Effective mass along ∇x from the ground state's density, in a hexagonal lattice with plane group p3

In the infinite continuum, H = −∇² + (∇²√ρ)/√ρ has ground state √ρ, where

ρ = 1 − 0.2 C₁ − 0.1 C₂ − 0.2 C₃
C₁ = sin x − sin y − sin(x − y)
C₂ = sin(2x − y) − sin(x − 2y) − sin(x + y)
C₃ = sin 2x − sin 2y − sin(2x − 2y)

The coordinates are the phases of the reciprocal basis vectors, in which ∇² = ∂x² + ∂x∂y + ∂y². For small k along ∇x the lowest band is φ|k|². Bound φ = m/m*, which is also a mean-field condensate's superfluid fraction at this density.

Bounds are rounded outwards (lower ones down, upper ones up). Percentages come from the printed numbers.

For periodic u, the state √ρ exp(iκ(x + u)) has energy κ²J, where J = ⟨ρ|∇(x + u)|²⟩ is a mean over the cell. The best u is exact to order κ², so φ = min J. Subdividing the cell proves 0.23 ≤ ρ ≤ 1.77, so φ ≥ 0.23. By Cauchy–Schwarz, any conserved current also gives a lower bound. A uniform one gives φ ≥ 1/⟨1/ρ⟩ ≥ 0.82. At fixed x, ρ averages to 1 − 0.2 sin x − 0.2 sin 2x, so the best u(x) gives the harmonic mean of that, φ ≤ 0.958.

Any u has a residual r = ∇·ρ∇(x + u), and correcting it would lower J by exactly ⟨r (−∇·ρ∇)⁻¹ r⟩. Replacing ρ there by its extremes puts the minimum between J − R/0.23 and J − R/1.77, where R = ⟨r (−∇²)⁻¹ r⟩. These 31 waves are needed, with −∇²f = tf:

wave | t | mean square
f₁ = cos x | 1 | 1/2
f₂ = cos(x − y) | 1 | 1/2
f₃ = cos y | 1 | 1/2
f₄ = cos(2x − y) | 3 | 1/2
f₅ = cos(x + y) | 3 | 1/2
f₆ = cos 2x | 4 | 1/2
f₇ = cos(2x − 2y) | 4 | 1/2
f₈ = cos 2y | 4 | 1/2
f₉ = sin x | 1 | 1/2
f₁₀ = sin(x − y) | 1 | 1/2
f₁₁ = sin y | 1 | 1/2
f₁₂ = sin(2x − y) | 3 | 1/2
f₁₃ = sin(x + y) | 3 | 1/2
f₁₄ = sin(x − 2y) | 3 | 1/2
f₁₅ = sin 2x | 4 | 1/2
f₁₆ = sin(2x − 2y) | 4 | 1/2
f₁₇ = sin 2y | 4 | 1/2
f₁₈ = sin(3x − y) | 7 | 1/2
f₁₉ = sin(3x − 2y) | 7 | 1/2
f₂₀ = sin(2x + y) | 7 | 1/2
f₂₁ = sin(2x − 3y) | 7 | 1/2
f₂₂ = sin(x + 2y) | 7 | 1/2
f₂₃ = sin(x − 3y) | 7 | 1/2
f₂₄ = sin 3x | 9 | 1/2
f₂₅ = sin(3x − 3y) | 9 | 1/2
f₂₆ = sin 3y | 9 | 1/2
f₂₇ = sin(4x − 2y) | 12 | 1/2
f₂₈ = sin(2x + 2y) | 12 | 1/2
f₂₉ = sin(4x − y) | 13 | 1/2
f₃₀ = sin(3x + y) | 13 | 1/2
f₃₁ = sin 4x | 16 | 1/2

∇x·∇C₁ = f₁ − 0.5 f₂ − 0.5 f₃, ∇x·∇C₂ = 1.5 f₄ − 1.5 f₅ and ∇x·∇C₃ = 2 f₆ − f₇ − f₈. So u = 0 has r = −0.2 f₁ + 0.1 f₂ + 0.1 f₃ − 0.15 f₄ + 0.15 f₅ − 0.4 f₆ + 0.2 f₇ + 0.2 f₈ and R = 0.2²×(1/2)/1 + 0.1²×(1/2)/1 + 0.1²×(1/2)/1 + 0.15²×(1/2)/3 + 0.15²×(1/2)/3 + 0.4²×(1/2)/4 + 0.2²×(1/2)/4 + 0.2²×(1/2)/4 ≈ 0.06750, giving 0.706 ≤ φ ≤ 0.962, which gains nothing from below. Next vary u in f₁, f₂, f₃ and f₆.

−∇·(C₁∇f₁) = (1/4) f₁₀ + (1/4) f₁₁ − (3/4) f₁₂ − (3/4) f₁₃ + f₁₅
−∇·(C₂∇f₁) = −(1/4) f₁₀ + (1/4) f₁₁ − (1/2) f₁₆ + (1/2) f₁₇ + (5/4) f₁₈ − (5/4) f₂₀
−∇·(C₃∇f₁) = −(1/2) f₉ − f₁₉ − f₂₂ + (3/2) f₂₄
−∇·(C₁∇f₂) = −(1/4) f₉ + (1/4) f₁₁ + (3/4) f₁₂ + (3/4) f₁₄ − f₁₆
−∇·(C₂∇f₂) = −(1/4) f₉ − (1/4) f₁₁ − (1/2) f₁₅ − (1/2) f₁₇ + (5/4) f₁₉ − (5/4) f₂₁
−∇·(C₃∇f₂) = (1/2) f₁₀ + f₁₈ + f₂₃ − (3/2) f₂₅
−∇·(C₁∇f₃) = −(1/4) f₉ + (1/4) f₁₀ + (3/4) f₁₃ − (3/4) f₁₄ − f₁₇
−∇·(C₂∇f₃) = (1/4) f₉ + (1/4) f₁₀ + (1/2) f₁₅ + (1/2) f₁₆ − (5/4) f₂₂ − (5/4) f₂₃
−∇·(C₃∇f₃) = (1/2) f₁₁ + f₂₀ − f₂₁ − (3/2) f₂₆
−∇·(C₁∇f₆) = −f₉ + (3/2) f₁₂ + (3/2) f₁₃ − (5/2) f₁₈ − (5/2) f₂₀ + 3 f₂₄
−∇·(C₂∇f₆) = (1/2) f₁₀ − (1/2) f₁₁ − 2 f₁₉ + 2 f₂₂ + (7/2) f₂₉ − (7/2) f₃₀
−∇·(C₃∇f₆) = f₁₆ + f₁₇ − 3 f₂₇ − 3 f₂₈ + 4 f₃₁

With coefficients c₁, c₂, c₃ and c₆, J = 1 + 0.2 c₁ − 0.1 c₂ − 0.1 c₃ + 0.4 c₆ + 0.5 c₁² + 0.5 c₂² + 0.5 c₃² + 2 c₆². Near its minimum, u = −0.2 f₁ + 0.1 f₂ + 0.1 f₃ − 0.1 f₆ has J ≈ 0.9500 and
r = −0.15 f₄ + 0.15 f₅ + 0.2 f₇ + 0.2 f₈ + 0.03 f₉ + 0.0075 f₁₀ + 0.0025 f₁₁ + 0.015 f₁₂ + 0.015 f₁₃ − 0.04 f₁₅ − 0.025 f₁₆ − 0.055 f₁₇ + 0.045 f₁₈ + 0.0725 f₁₉ + 0.095 f₂₀ − 0.0325 f₂₁ + 0.0075 f₂₂ + 0.0075 f₂₃ − 0.12 f₂₄ − 0.03 f₂₅ − 0.03 f₂₆ + 0.06 f₂₇ + 0.06 f₂₈ − 0.035 f₂₉ + 0.035 f₃₀ − 0.08 f₃₁.
Then R ≈ 0.0215 (its largest parts being 23% from f₇, 23% from f₈ and 17% from f₄), so 0.856 ≤ φ ≤ 0.938. The best u has the symmetry of ∇x·∇ρ, and all such waves up to a cutoff give:

symmetrized waves in u | J ≤ | φ ≥ | φ ≤ | width/(1 − φ) | time
18 with t ≤ 4 | 0.932 | 0.909 | 0.929 | 27% | 13 ms
42 with t ≤ 12 | 0.9267 | 0.9211 | 0.9260 | 6.5% | 11 ms
96 with t ≤ 27 | 0.92502 | 0.92454 | 0.92496 | 0.56% | 22 ms
222 with t ≤ 61 | 0.924861 | 0.924841 | 0.924858 | 0.023% | 17 ms
378 with t ≤ 103 | 0.92485405 | 0.92485326 | 0.92485395 | 0.00092% | 41 ms

So 1.08125180 ≤ m*/m ≤ 1.08125261. Second order in ρ − 1 gives 1 − 0.06750, which is provably too high, by about 10% of 1 − φ.

Changing the modulation gives:

ρ | second order | certified φ
1 − 0.1 C₁ − 0.05 C₂ − 0.1 C₃ | 0.9831 | [0.9827, 0.9828]
1 − 0.1 C₂ − 0.2 C₃ | 0.9625 | [0.9606, 0.9607]
1 − 0.2 C₁ − 0.2 C₃ | 0.9400 | [0.9340, 0.9341]
1 − 0.2 C₁ − 0.1 C₂ | 0.9625 | [0.9605, 0.9606]